Periodic minorants for the fluxonium potential 2φ² + 2 cos φ + cos 2φ

A Josephson junction shunted by an inductor, at half a flux quantum, has H = 4n² + V in units of its charging energy, with V = 2φ² + 2 cos φ + cos 2φ. Here n = −i d/dφ, and φ runs over the whole line. Bound the two lowest levels, E₀ and E₁.

Bounds, including those on π² and E₁ − E₀, are rounded outwards (lower ones down, upper ones up). Gaps come from the printed numbers.

Replacing the cosines by −3 leaves an oscillator of frequency √32, so E₀ ≥ −0.18 and E₁ ≥ 5.48. To do better, take a whole number M, put z = cos(φ/M), and keep the first J of the positive terms in φ² = M²[2(1 − z) + (1/3)(1 − z)² + (4/45)(1 − z)³ + …], for |φ| ≤ πM. Neumann cuts at ±πM only lower the levels, so in each parity the lesser of the inner level and the least V outside is a lower bound. With M = 2, V > 75.4 outside, as π² > 9.8, and J = 1 gives V ≥ 8z⁴ − 4z² − 16z + 15 inside. The inner problem's lowest even and odd states ψ have the sign of a factor G, so μₜ = ∫zᵗGψ dφ are moments of a positive measure (Handy and Bessis). Write (H − E)Gh(z) = GR, with primes for d/dz. Then ∫GRψ dφ = 0 is their recursion.
For E₀, with G = 1 and μ₀ = 1:
  R = (z² − 1)h″ + zh′ + (8z⁴ − 4z² − 16z + 15 − E)h
  8μₜ₊₄ − 4μₜ₊₂ − 16μₜ₊₁ + [(t² + 15) − E]μₜ − t(t − 1)μₜ₋₂ = 0
  μ₄ = −1.875 + 0.125E + 2μ₁ + 0.5μ₂
  μ₅ = −2μ₁ + 0.125Eμ₁ + 2μ₂ + 0.5μ₃
  μ₆ = (−11 + E + 16μ₁ − 34μ₂ + 2Eμ₂ + 32μ₃)/16
At E = 4.19,
  h = −z⁶ − z⁵ + 1.4z⁴ + 1.96z³ + 2.56z² + 1.63z + 0.523
  h′ = −6z⁵ − 5z⁴ + 5.6z³ + 5.88z² + 5.12z + 1.63
  h″ = −30z⁴ − 20z³ + 16.8z² + 11.76z + 5.12
  R = −8z¹⁰ − 8z⁹ + 15.2z⁸ + 35.68z⁷ − 15.93z⁶ − 53.01z⁵ + 30.118z⁴ + 11.3476z³ − 7.0584z² − 0.8777z + 0.53363
R is positive for −1 < z < 1, with minimum 0.0018 at z ≈ 0.853. As h > 0 too, the local energy E + R/h exceeds E, and E₀ > 4.19 (Barta).
For E₁, with G = sin(φ/4) and μ₀ = 1:
  R = (z² − 1)h″ + (2z + 1)h′ + (8z⁴ − 4z² − 16z + 15.25 − E)h
  8μₜ₊₄ − 4μₜ₊₂ − 16μₜ₊₁ + [0.25(4t² + 4t + 61) − E]μₜ + tμₜ₋₁ − t(t − 1)μₜ₋₂ = 0
  μ₄ = (−61 + 4E + 64μ₁ + 16μ₂)/32
  μ₅ = (−4 − 69μ₁ + 4Eμ₁ + 64μ₂ + 16μ₃)/32
  μ₆ = (−45 + 4E + 48μ₁ − 154μ₂ + 8Eμ₂ + 128μ₃)/64
At E = 7.86,
  h = −z⁶ − 0.4z⁵ + 1.5z⁴ + 2z³ + 2.5z² + 1.6z + 0.514
  h′ = −6z⁵ − 2z⁴ + 6z³ + 6z² + 5z + 1.6
  h″ = −30z⁴ − 8z³ + 18z² + 12z + 5
  R = −8z¹⁰ − 3.2z⁹ + 16z⁸ + 33.6z⁷ − 28.99z⁶ − 40.156z⁵ + 31.197z⁴ + 6.38z³ − 6.181z² − 0.2z + 0.39846
R is positive for −1 < z < 1, with minimum 0.010 at z ≈ 0.812. Also h > 0, so E₁ > 7.86.

The table has the best bounds found for other M and J too, each with an exactly checked h. Diagonalization guides the choice of M, E and the highest moment, and the times leave out the lower orders run first. The gap is from E₀'s lower bound to its best upper bound, which is given below, relative to E₁ − E₀ ≈ 4.03.

M | J | highest moment in either parity | E₀ ≥ | E₁ ≥ | gap | seconds
2 | 1 | 16 | 4.20 | 7.93 | 0.029 | 0.3
2 | 2 | 16 | 4.302 | 8.284 | 0.0034 | 0.3
3 | 1 | 20 | 4.266 | 8.16 | 0.012 | 0.4
3 | 3 | 24 | 4.31558 | 8.3442 | 6.8×10⁻⁵ | 0.7
4 | 4 | 32 | 4.3158491 | 8.345652 | 9.2×10⁻⁷ | 1
5 | 8 | 40 | 4.315852797 | 8.345676064 | 4.5×10⁻⁹ | 4

For M = 3 and J = 3 the potential is 32z⁶ − 48z⁴ + 6.4z³ + 28.8z² − 58.8z + 42.6. Moments up to z⁸, z¹², z¹⁶, z²⁰ and z²⁴ give E₀ ≥ 3.79, 4.225, 4.3127, 4.31555 and 4.31558.

From above, a Gaussian of variance v, and φ times it, have the energies
  1/v + 2v + 2 exp(−0.5v) + exp(−2v)
  3/v + 6v + 2(1 − v) exp(−0.5v) + (1 − 4v) exp(−2v)

oscillator states of each parity | v | E₀ ≤ | E₁ ≤
1 | 1 | 4.349 | 8.60
4 | 0.7 | 4.315866 | 8.34592
12 | 0.5 | 4.315852815 | 8.345676099
45 | 0.3 | 4.315852815 | 8.345676099

So the best bounds put the transition energy E₁ − E₀ in [4.029823249, 4.029823302].